Three biased qubits on a chain with Heisenberg exchange, and one mode with bond coupling

With Pauli matrices X, Y, Z and an untruncated oscillator a, in units of a's quantum,
H = 0.25(X₁ + X₂ + X₃) + 1.5(Z₁ + Z₂ + Z₃) + X₁X₂ + Y₁Y₂ + Z₁Z₂ + X₂X₃ + Y₂Y₃ + Z₂Z₃ + a†a + 0.5(X₁X₂ + Y₁Y₂ + Z₁Z₂ − X₂X₃ − Y₂Y₃ − Z₂Z₃)(a + a†).
Bound the ground energy E from below, by sums of squares and by constraints on the ground state's moments.

Bounds are rounded outwards (lower ones down, upper ones up). Gaps and percentages come from the printed numbers, unless stated otherwise.

H is real and commutes with the relabelling (3 → 1, 1 → 3, a → −a). A Ritz state with up to 20 quanta gives E ≤ −6.90188, which is S ≈ 1.38 below the uncoupled level at −5.521. Dropping the square A†A with A = 0.5(X₁X₂ + Y₁Y₂ + Z₁Z₂ − X₂X₃ − Y₂Y₃ − Z₂Z₃) + a leaves −1.5 + 0.25(X₁ + X₂ + X₃) + 1.5(Z₁ + Z₂ + Z₃) + 1.5(X₁X₂ + Y₁Y₂ + Z₁Z₂ + X₂X₃ + Y₂Y₃ + Z₂Z₃) + 0.5(X₁X₃ + Y₁Y₃ + Z₁Z₃), so E ≥ −8.5207, a gap of 1.2 S.

Any other squares A†A may be dropped too, if what remains acts on the qubits alone. Letting A combine a, a† and qubit operators of the same symmetry gives −7.1953, closing 82% of that gap. Further terms in A, the best pair first, with the runners-up in brackets:
Y₁Y₃a and Y₁Y₃a†: −7.0221, 93% closed (in their place, the pair with X₁X₃a would reach about −7.0222 and that with Y₁Z₂Y₃a −7.0223).
X₁X₃a and X₁X₃a†: −7.0167, 93% closed (in their place, the pair with Z₁Z₃a would reach about −7.0167 and that with Z₂a −7.0173).

Pruned and rounded, such a certificate is H = R + Σ Qᵢⱼvᵢ†vⱼ, with Q positive semidefinite and given by its lower triangle:
v = (X₁X₂ − X₂X₃, Y₁Y₂ − Y₂Y₃, Z₁Z₂ − Z₂Z₃, i(Y₁X₂Z₃ − Z₁X₂Y₃), a, a†, Y₁Y₃a, Y₁Y₃a†),
Q = [0.067; 0.128, 0.254; 0.073, 0.13, 0.561; 0.009, 0.004, 0.493, 0.493; 0.164, 0.316, 0.376, 0.218, 0.554; 0.013, 0.022, 0.124, 0.114, 0.022, 0.076; −0.091, −0.184, 0.121, 0.212, −0.073, −0.02, 0.295; 0.013, 0.022, 0.121, 0.111, 0.02, 0.073, −0.022, 0.075].
Expanding reproduces H's terms with oscillators, here up to adjoints and relabelling:
X₁X₂a: 0.164 + 0.013 + 0.212 + 0.111 = 0.5
Y₁Y₂a: 0.316 + 0.022 + 0.184 − 0.022 = 0.5
Z₁Z₂a: 0.376 + 0.124 = 0.5
a†a: 0.554 + 0.076 + 0.295 + 0.075 = 1
iX₁Z₂Y₃a: −0.121 + 0.121 = 0
iY₁X₂Z₃a: 0.091 + 0.013 − 0.218 + 0.114 = 0
a²: 0.022 − 0.022 = 0
Y₁Y₃a²: 0.02 − 0.02 = 0
Y₁Y₃a†a: −2·0.073 + 2·0.073 = 0
What remains is R = −2.901 + 0.25(X₁ + X₂ + X₃) + 1.5(Z₁ + Z₂ + Z₃) + 1.26(X₁X₂ + X₂X₃) + 0.16(Y₁Y₂ + Y₂Y₃) + 1.248(Z₁Z₂ + Z₂Z₃) + 1.12X₁X₃ + 0.398Y₁Y₃ + 1.158Z₁Z₃, whose lowest eigenvalue gives E ≥ −7.098. This short version closes 88% of the first gap.

Allowing every A that is linear in the oscillator is the same as minimizing ⟨H⟩ over moments of degree 2 with all ⟨A†A⟩ ≥ 0, and gives −7.0167. An eigenstate also has ⟨[H, O]⟩ = 0, which that optimum violates. Of the most violated cases, these four gain most, with shares from unrounded bounds:
[H, Z₁Z₂a] = −0.5 + 0.5(X₁X₂ + Y₁Y₂ + Z₁Z₃) − 0.5i(Z₁X₂Y₃ − Z₁Y₂X₃) − 0.5i(Y₁Z₂a + Z₁Y₂a) − Z₁Z₂a + 2i(Z₁X₂Y₃a − Z₁Y₂X₃a) − i(Z₁X₂Y₃a² + Z₁X₂Y₃a†a − Z₁Y₂X₃a² − Z₁Y₂X₃a†a) has the mean 0.17. Imposed alone, it closes 24% of what is left.
[H, Z₁a] = −0.5Z₂ + 0.5i(X₁Y₂ − Y₁X₂) + 0.5(Z₁X₂X₃ + Z₁Y₂Y₃ + Z₁Z₂Z₃) − 0.5iY₁a − Z₁a + 2i(X₁Y₂a − Y₁X₂a) + i(X₁Y₂a² + X₁Y₂a†a − Y₁X₂a² − Y₁X₂a†a) has the mean −0.17. Imposed alone, it closes 24% of what is left.
[H, X₁X₂a] = −0.5 + 0.5(Y₁Y₂ + Z₁Z₂ + X₁X₃) − 0.5i(X₁Y₂Z₃ − X₁Z₂Y₃) − X₁X₂a + 3i(X₁Y₂a + Y₁X₂a) + 2i(X₁Y₂Z₃a − X₁Z₂Y₃a) − i(X₁Y₂Z₃a² + X₁Y₂Z₃a†a − X₁Z₂Y₃a² − X₁Z₂Y₃a†a) has the mean 0.17. Imposed alone, it closes 19% of what is left.
[H, Y₁Y₂a] = −0.5 + 0.5(X₁X₂ + Z₁Z₂ + Y₁Y₃) + 0.5i(Y₁X₂Z₃ − Y₁Z₂X₃) − 3i(X₁Y₂a + Y₁X₂a) − Y₁Y₂a + 0.5i(Y₁Z₂a + Z₁Y₂a) − 2i(Y₁X₂Z₃a − Y₁Z₂X₃a) + i(Y₁X₂Z₃a² + Y₁X₂Z₃a†a − Y₁Z₂X₃a² − Y₁Z₂X₃a†a) has the mean 0.17. Imposed alone, it closes 19% of what is left.
A ground state has ⟨O†[H, O]⟩ ≥ 0 as well, since O cannot lower its energy. One case limits the fourth moment:
O = a²: ⟨X₁X₂a†²a + Y₁Y₂a†²a + Z₁Z₂a†²a − X₂X₃a†²a − Y₂Y₃a†²a − Z₂Z₃a†²a + 2a†²a²⟩ ≤ 0.

In the table O runs over the products whose commutator fits the degree, and ⟨Oᵢ†[H, Oⱼ]⟩ is a positive matrix. A row keeps the bound from a subset of its constraints if that came out higher.
constraints | moments | lower bound | gap/S | time
degree 2: squares | 111 | −7.0167 | 0.083 | 30 ms
and [H, O] | 111 | −6.9200 | 0.013 | 30 ms
and O†[H, O] | 111 | −6.9200 | 0.013 | 0.2 s
degree 4: squares alone | 263 | −7.0167 | 0.083 | 0.3 s
and O†[H, O] for O = a² | 263 | −6.9299 | 0.020 | 0.2 s
and [H, O] | 263 | −6.9069 | 0.0036 | 0.2 s
and O†[H, O] | 263 | −6.9069* | 0.0036 | 8 s
*Proved, but the solver was too inaccurate to tell whether these constraints give more.
Squares of degree 4 alone gain nothing, as their quartic terms cannot cancel. The solver's residuals are bounded with the ground state's ‖aᵏψ‖ ≤ 3ᵏ, which follows from taking those powers for O. Maximizing ⟨H⟩ under the last row's constraints gives E ≤ −6.869 with no trial state.

With ⟨H⟩ held below the Ritz bound, the sixth row encloses these moments of the equal mixture of ground states:
moment | first row's optimum (uncertified) | proved
⟨X₁⟩ | −0.077 | [−0.078, −0.075]
⟨Z₁⟩ | −0.464 | [−0.47, −0.45]
⟨X₂⟩ | −0.010 | [−0.014, −0.009]
⟨Z₂⟩ | −0.057 | [−0.09, −0.06]
⟨X₁X₂⟩ | −0.471 | [−0.47, −0.45]
⟨Y₁Y₂⟩ | −0.471 | [−0.47, −0.45]
⟨Z₁Z₂⟩ | −0.471 | [−0.47, −0.45]
⟨X₁X₂a⟩ | −0.838 | [−0.85, −0.80]
⟨Y₁Y₂a⟩ | −0.838 | [−0.85, −0.80]